Moment hierarchy for the Kitaev–Γ model on the honeycomb lattice, K = −1, Γ = 0.5

Spins 1/2 with Pauli matrices σ = (X, Y, Z) sit on the infinite honeycomb lattice. Its 2D cell has two sites (A1, A2), and A2(−1,0) is A2 shifted by (−1,0) cells. Each cell's three bonds are equivalent, with K = −1: x-bond A1–A2; y-bond A1–A2(−1,0); z-bond A1–A2(0,−1).
H = Σ K σᵞᵢσᵞⱼ + Γ Σ (σᵅᵢσᵝⱼ + σᵝᵢσᵅⱼ) counts each bond once, with Γ = 0.5. Here γ is the bond's own axis, and α and β are the other two. Bound the ground-state energy per site, e.

Bounds and proved ranges are rounded outwards (lower ends down, upper ends up). Gaps and percentages come from the printed numbers.

Let k be the mean of ⟨σᵞσᵞ⟩ over the bonds and g that of ⟨σᵅσᵝ + σᵝσᵅ⟩ over the bonds. Then e = −1.5 k + 0.75 g. A symmetry that permutes the bonds' axes permutes X, Y and Z with them, by a rotation that includes time reversal if the permutation is odd. One bond is diagonal in Bell states, with levels 1, 1, −2, 0. Term by term, e ≥ −(3/2) × 2 = −3.0000.

Any state bounds e from above. These repeat a unit along the given cell vectors, perhaps with commuting or disjoint gates on top, so that interval arithmetic can evaluate them on the infinite lattice.
optimized unit | repeated by | e ≤
six unentangled spins | (1,0) (1,−3) | −0.8568
six spins with 9 commuting gates exp(−iθSᶻSᶻ), one a bond, in local axes | (1,0) (1,−3) | −1.1736
one 16-site cluster | (3,−2) (1,2) | −1.2297
one 14-site and one 10-site cluster joined by six 4-site gates | (4,−4) (1,2) | −1.2975

The matrix ⟨P†Q⟩ over any list of operators is positive semidefinite in every state. A ground state averaged over symmetries keeps its energy, so entries can be equated under translations and 12 point operations, and many vanish or coincide by spin symmetries and time reversal. Optimizing over the remaining entries, or moments, is a semidefinite program, whose dual certificate is verified in interval arithmetic. The list is centred on A1, with 1 included, and reach is the sum of an operator's sites' distances from the centre, in bonds. For example, with A1, A2, A2(−1,0), A2(0,−1) as sites 0 to 3, the matrix's real part includes
P \ Q | X₀ | X₁ | Y₃ | iZ₀Y₂ | iZ₀Z₁
X₀ | 1 | k | (1/2)g | k | (1/2)g
X₁ | k | 1 | ⟨X₁Y₃⟩ | 0 | (1/2)g
Y₃ | (1/2)g | ⟨X₁Y₃⟩ | 1 | 0 | 0
iZ₀Y₂ | k | 0 | 0 | 1 | ⟨X₁Y₃⟩
iZ₀Z₁ | (1/2)g | (1/2)g | 0 | ⟨X₁Y₃⟩ | 1

rung | operators added (how many) | moments | e ≥ | relative gap to −1.2975 | uncertified k, g | seconds
1 | X, Y, Z to reach 1 (12); H's own bond strings to reach 1 (9) | 4 | −1.7321 | 33% | 0.58, −1.15 | <0.1
2 | X, Y, Z to reach 6 (192); H's own bond strings to reach 7 (108) | 244 | −1.7321 | 33% | 0.58, −1.15 | 0.2
3 | other Pauli strings on bonds to reach 5 (126) | 349 | −1.5233 | 17% | 0.51, −1.00 | 0.3
4 | products of spins two steps apart to reach 2 (81) | 717 | −1.5079 | 16% | 0.51, −1.00 | 0.7
5 | three-spin products to reach 3 (243) | 1391 | −1.4556 | 12% | 0.49, −0.96 | 2
6 | H's own bond strings to reach 9 (171); other Pauli strings on bonds to reach 11 (486); products of spins two steps apart to reach 6 (486); three-spin products to reach 6 (648) | 6908 | −1.4316 | 10% | 0.49, −0.94 | 110
Three-spin products live on connected triples.

Starting from rung 5's −1.4556, each group of operators is either dropped or extended by one shell, and the extensions' gains were used to choose rung 6:
operators | e ≥ if dropped | next reach (how many) | moments | e ≥ if extended
X, Y, Z | −1.4693 | 7 (255) | 1658 | −1.4555
H's own bond strings | −1.4571 | 9 (171) | 1595 | −1.4548
other Pauli strings on bonds | −1.4727 | 7 (216) | 1607 | −1.4477
products of spins two steps apart | −1.4596 | 4 (243) | 1995 | −1.4452
three-spin products | −1.5079 | 5 (324) | 1954 | −1.4538
Dropping three-spin products costs most, 0.0523 or 33% of that rung's gap. Of the extensions that were run, that of products of spins two steps apart gains most, 0.0104 or 6.6% of that rung's gap. Adding other Pauli strings on bonds gained 0.2088 at first, but only 0.0171 of that is lost by dropping them now.

Rung 6 raises the −3.0000 found by hand to −1.4316, with a separate certificate that isn't printed. So −1.4316 ≤ e ≤ −1.2975, which is 0.4407 to 0.5748 below the unentangled state's −0.8568. Diagonalizing 16 sites with periods (2,0) (2,−4) gives an uncertified −1.3609. Minimizing and maximizing a mean under rung 5 and e ≤ −1.2975 bounds it too.
symmetry-averaged mean | rung 6, uncertified | best trial state | proved range
k | 0.485 | 0.440 | 0.359 to 0.541
g | −0.938 | −0.851 | −1.015 to −0.649

At other values of Γ, rung 5 and a state with commuting gates, its repeating unit and angles chosen afresh for each row, give these bounds, beside the rung's uncertified means:
Γ | e ≥ | e ≤ | relative gap | k | g
−0.1 | −0.9411 | −0.7738 | 22% | 0.53 | 0.94
0.1 | −0.9155 | −0.7859 | 16% | 0.53 | −0.77
0.3 | −1.1735 | −0.9432 | 24% | 0.51 | −0.91
0.7 | −1.7459 | −1.4173 | 23% | 0.48 | −0.98
0.9 | −2.0400 | −1.6649 | 23% | 0.47 | −0.98
1.3 | −2.6346 | −2.1663 | 22% | 0.46 | −1.00